One qubit and two modes with transverse and anisotropic coupling

With Pauli matrices X, Y, Z and untruncated oscillators a and b, in units of a's quantum,
H = 0.5Z + a†a + 0.5b†b + 0.4X(a + a†) + [(0.8X + 0.4iY)b† + h.c.].
Bound the ground energy E from below, by sums of squares and by constraints on the ground state's moments.

Bounds are rounded outwards (lower ones down, upper ones up). Gaps and percentages come from the printed numbers, unless stated otherwise.

H is real and commutes with Z(−1)^(a†a + b†b). A Ritz state with up to 16 quanta gives E ≤ −1.554372, which is S ≈ 1.05 below the uncoupled level at −0.500. Dropping the squares A†A with A = 0.4X + a and 0.5A†A with A = 1.6X + 0.8iY + b leaves −1.76 + 1.78Z, so E ≥ −3.5400, a gap of 1.9 S.

Any other squares A†A may be dropped too, if what remains acts on the qubit alone. Letting A combine a, a†, b, b† and qubit operators of the same symmetry gives −2.0383, closing 76% of that gap. Further terms in A, the best pair first:
Zb and Zb†: −1.6518, 95% closed (in their place, the pair with Za would reach about −1.9593).

Pruned and rounded, such a certificate is H = R + Σ Qᵢⱼvᵢ†vⱼ, with Q positive semidefinite and given by its lower triangle:
v = (X, iY, a, b, b†, Zb, Zb†),
Q = [0.87; −0.32, 0.72; 0.4, 0, 1; 0.25, 0.05, 0, 0.18; 0.15, −0.15, 0, 0, 0.07; 0.05, 0.25, 0, 0.07, 0, 0.18; −0.15, 0.15, 0, 0, −0.07, 0, 0.07].
Expanding reproduces H's terms with oscillators, here up to adjoints:
Xa: 0.4
Xb: 0.25 + 0.15 + 0.25 + 0.15 = 0.8
iYb: −0.05 − 0.15 − 0.05 − 0.15 = −0.4
a†a: 1
b†b: 0.18 + 0.07 + 0.18 + 0.07 = 0.5
Zb†b: 2·0.07 − 2·0.07 = 0
What remains is R = −1.73, so E ≥ −1.73. This short version closes 91% of the first gap.

Allowing every A that is linear in the oscillators is the same as minimizing ⟨H⟩ over moments of degree 2 with all ⟨A†A⟩ ≥ 0, and gives −1.6487. An eigenstate also has ⟨[H, O]⟩ = 0, which that optimum violates. Of the most violated cases, these four gain most, with shares from unrounded bounds:
[H, Xb] = −0.8 + 0.4Z − 0.5Xb + iYb − 0.8(Zb² − Zb†b) has the mean 0.34. Imposed alone, it closes 67% of what is left.
[H, Xa] = −0.4 − Xa + iYa − 0.8(Zab − Zb†a) has the mean 0.081. Imposed alone, it closes 3.3% of what is left.
[H, iYb] = 0.4 − 0.8Z + Xb − 0.5iYb − 0.8(Zab + Za†b) − 1.6(Zb² + Zb†b) has the mean 0.33. Imposed alone, it closes 2.0% of what is left.
[H, iYa] = −0.4Z + Xa − iYa − 0.8(Za² + Za†a) − 1.6(Zab + Zb†a) has the mean 0.088. Imposed alone, it closes under 1% of what is left.
A ground state has ⟨O†[H, O]⟩ ≥ 0 as well, since O cannot lower its energy. The cases that limit the fourth moments are
O = a²: ⟨0.8Xa†²a + 2a†²a²⟩ ≤ 0.
O = ab: ⟨0.8Xa†b†a + 0.4iYa†b†a + 0.4Xa†b†b + 1.5a†b†ab⟩ ≤ 0.
O = b²: ⟨1.6Xb†²b + 0.8iYb†²b + b†²b²⟩ ≤ 0.

In the table O runs over the products whose commutator fits the degree, and ⟨Oᵢ†[H, Oⱼ]⟩ is a positive matrix.
constraints | moments | lower bound | gap/S | time
degree 2: squares | 17 | −1.6487 | 0.090 | 8 ms
and [H, O] | 17 | −1.5656 | 0.011 | 9 ms
and O†[H, O] | 17 | −1.5656 | 0.011 | 10 ms
degree 4: squares alone | 75 | −1.6487 | 0.090 | 30 ms
and O†[H, O] for O = a², ab, b² | 75 | −1.5815 | 0.026 | 30 ms
and [H, O] | 75 | −1.5583 | 0.0037 | 30 ms
and O†[H, O] | 75 | −1.554403 | 3.0e-5 | 50 ms
Squares of degree 4 alone gain nothing, as their quartic terms cannot cancel. The solver's residuals are bounded with the ground state's ‖aᵏψ‖ ≤ 0.4ᵏ and ‖bᵏψ‖ ≤ 2.4ᵏ, which follow from taking those powers for O. Maximizing ⟨H⟩ under the last row's constraints gives E ≤ −1.5492 with no trial state.

With ⟨H⟩ held below the Ritz bound, the sixth row encloses these moments of the equal mixture of ground states:
moment | first row's optimum (uncertified) | proved
⟨Z⟩ | −0.262 | [−0.28, −0.23]
⟨Xa⟩ | −0.365 | [−0.37, −0.34]
⟨Xb⟩ | −1.431 | [−1.46, −1.31]
⟨iYb⟩ | 0.156 | [0.10, 0.13]
⟨a²⟩ | 0.146 | [0.136, 0.146]
⟨a†a⟩ | 0.139 | [0.12, 0.15]
⟨b†b⟩ | 2.100 | [1.88, 2.28]